Lowest level of a polyomino of 17 squares with free, attractive and repulsive walls

· A · · · ·
· B · · · ·
C D · E F G
H I J K L M
N O P · Q ·

In the union of these 17 unit squares, a particle has the energy ∫|∇ψ|² + ∮αψ², so that ∂ψ/∂n + αψ = 0 on the boundary. Here α = 0.5 along the right of Q; α = −1 along the bottom of M; and α = 0 (free, or Neumann) on every other wall. Bound the lowest eigenvalue λ, in the continuum, and decide its sign. Also bound s = ∫ψ² over the wall with α = −1, for the normalized ground state.

Bounds are rounded outwards (lower ones down, upper ones up). Gaps and the bounds on s come from the printed numbers.

A constant ψ gives λ ≤ (0.5×1 − 1×1)/17 = −1/34. Along a straight run of squares, the energy per unit probability is at least the lowest level of an interval with the same length and end coefficients.

direction | runs | length | α at the ends | level ≥
along x | A, B | 1 | 0, 0 | 0
along x | CD | 2 | 0, 0 | 0
along x | EFG, NOP | 3 | 0, 0 | 0
along x | HIJKLM | 6 | 0, 0 | 0
along x | Q | 1 | 0, 0.5 | 0.426
along y | ABDIO | 5 | 0, 0 | 0
along y | CHN, FLQ | 3 | 0, 0 | 0
along y | EK, JP | 2 | 0, 0 | 0
along y | GM | 2 | −1, 0 | −1.067

No square's two runs are cheaper than G's, so slicing gives λ ≥ −1.067.

From above, try a piecewise bilinear ψ with these corner values:

 ·  1  1  ·  ·  ·  ·
 ·  1  1  ·  ·  ·  ·
 1  1  1  3  4  5  6
 1  1  1  3  4  6  7
 1  1  1  2  4  7 15
 1  1  1  1  5  3  ·

Summed over A to Q, ∫|∇ψ|² = (0 + 0 + 0 + 0 + 6 + 16 + 12 + 0 + 0 + 16 + 16 + 40 + 292 + 0 + 0 + 4 + 40)/6 = 221/3 and ∫ψ² = (36 + 36 + 36 + 36 + 444 + 820 + 1302 + 36 + 36 + 118 + 388 + 1012 + 2890 + 36 + 36 + 58 + 826)/36 = 4073/18. The integral of ψ² is 379/3 where α = −1 and 79/3 where α = 0.5. So λ ≤ −711/4073 ≤ −0.1745.

Hersch's method gives each shared edge its own number p, and adds p∫ψ² over that edge to the energy on one side and −p∫ψ² on the other, which changes nothing in total. Each square then separates into intervals with these Robin coefficients at their ends (α at walls), and λ is at least the lowest square's level. The table gives each interval's two coefficients and its ground state, with rounded constants and coordinates measured within the square, and adds up the exact levels, each rounded down.

square | x ends: ground state | y ends: ground state | level ≥
A | (0, 0): 1 | (−0.34, 0): cosh(0.618(1−y)) | −0.383
B | (0, 0): 1 | (−0.52, 0.34): cosh(0.616(1−y) + 0.62) | −0.379
C | (0, −0.17): cosh(0.424x) | (−0.19, 0): cosh(0.450(1−y)) | −0.181 − 0.203 = −0.384
D | (0.17, 0): cos(0.401(1−x)) | (−0.68, 0.52): cosh(0.736(1−y) + 0.88) | 0.160 − 0.542 = −0.382
E | (0, −0.52): cosh(0.790x) | (0.26, 0): cos(0.489(1−y)) | −0.624 + 0.238 = −0.386
F | (0.52, −0.3): sin(0.244x + 0.44) | (−0.39, 0): cosh(0.668(1−y)) | 0.059 − 0.447 = −0.388
G | (0.3, 0): cos(0.522(1−x)) | (−0.54, 0): cosh(0.808(1−y)) | 0.272 − 0.653 = −0.381
H | (0, −0.37): cosh(0.648x) | (−0.13, 0.19): cos(0.186y + 0.61) | −0.421 + 0.034 = −0.387
I | (0.37, −0.89): cosh(1.01x + 0.39) | (0.07, 0.68): cos(0.795y − 0.088) | −1.015 + 0.632 = −0.383
J | (0.89, −0.94): cosh(0.949x + 1.7) | (0.65, 0): cos(0.729(1−y)) | −0.901 + 0.530 = −0.371
K | (0.94, −0.54): sinh(0.308x + 0.34) | (0, −0.26): cosh(0.533y) | −0.096 − 0.285 = −0.381
L | (0.54, −1.07): cosh(1.15x + 0.51) | (0.64, 0.39): cos(0.968y − 0.58) | −1.324 + 0.936 = −0.388
M | (1.07, 0): cos(0.882(1−x)) | (−1, 0.54): cosh(1.08(1−y) + 0.55) | 0.777 − 1.167 = −0.390
N | (0, −0.44): cosh(0.716x) | (0, 0.13): cos(0.353y) | −0.513 + 0.124 = −0.389
O | (0.44, −0.52): cosh(0.563x + 1.0) | (0, −0.07): cosh(0.268y) | −0.318 − 0.072 = −0.390
P | (0.52, 0): cos(0.664(1−x)) | (0, −0.65): cosh(0.905y) | 0.441 − 0.819 = −0.378
Q | (0, 0.5): cos(0.653x) | (0, −0.64): cosh(0.896y) | 0.426 − 0.803 = −0.377

Hence λ ≥ −0.390, set by M and O. Subdividing tightens this. Each row below uses the optimal p on its grid for the lower bound, and Rayleigh–Ritz with piecewise biquadratic functions for the upper one. The best trial state's kinetic energy is 0.627. Graded parts grow as 1:3:5:… from both ends.

parts per side | numbers p | functions | lower | upper | gap/kinetic energy | time
1 | 21 | 95 | −0.387 | −0.286 | 16% | 10 ms
2 equal | 110 | 325 | −0.344 | −0.300 | 7.0% | 20 ms
4 graded | 492 | 1193 | −0.320 | −0.307 | 2.1% | 50 ms
8 graded | 2072 | 4561 | −0.3122 | −0.3089 | 0.53% | 0.2 s
16 graded | 8496 | 17825 | −0.30996 | −0.30913 | 0.13% | 1.0 s

The attraction pulls λ below zero, which the constant trial state is the first to prove.

If α = −1 is changed to β, the old ground state shows that the new level is at most −0.30913 + (β + 1)s.

β | lower | upper | hence
−1.5 | −1.1059 | −1.1025 | s ≤ 1.60
−1.1 | −0.4191 | −0.4172 | s ≤ 1.10
−0.9 | −0.2230 | −0.2217 | s ≥ 0.861
−0.5 | −0.03185 | −0.03161 | s ≥ 0.554

The best biquadratic trial state has s = 0.973.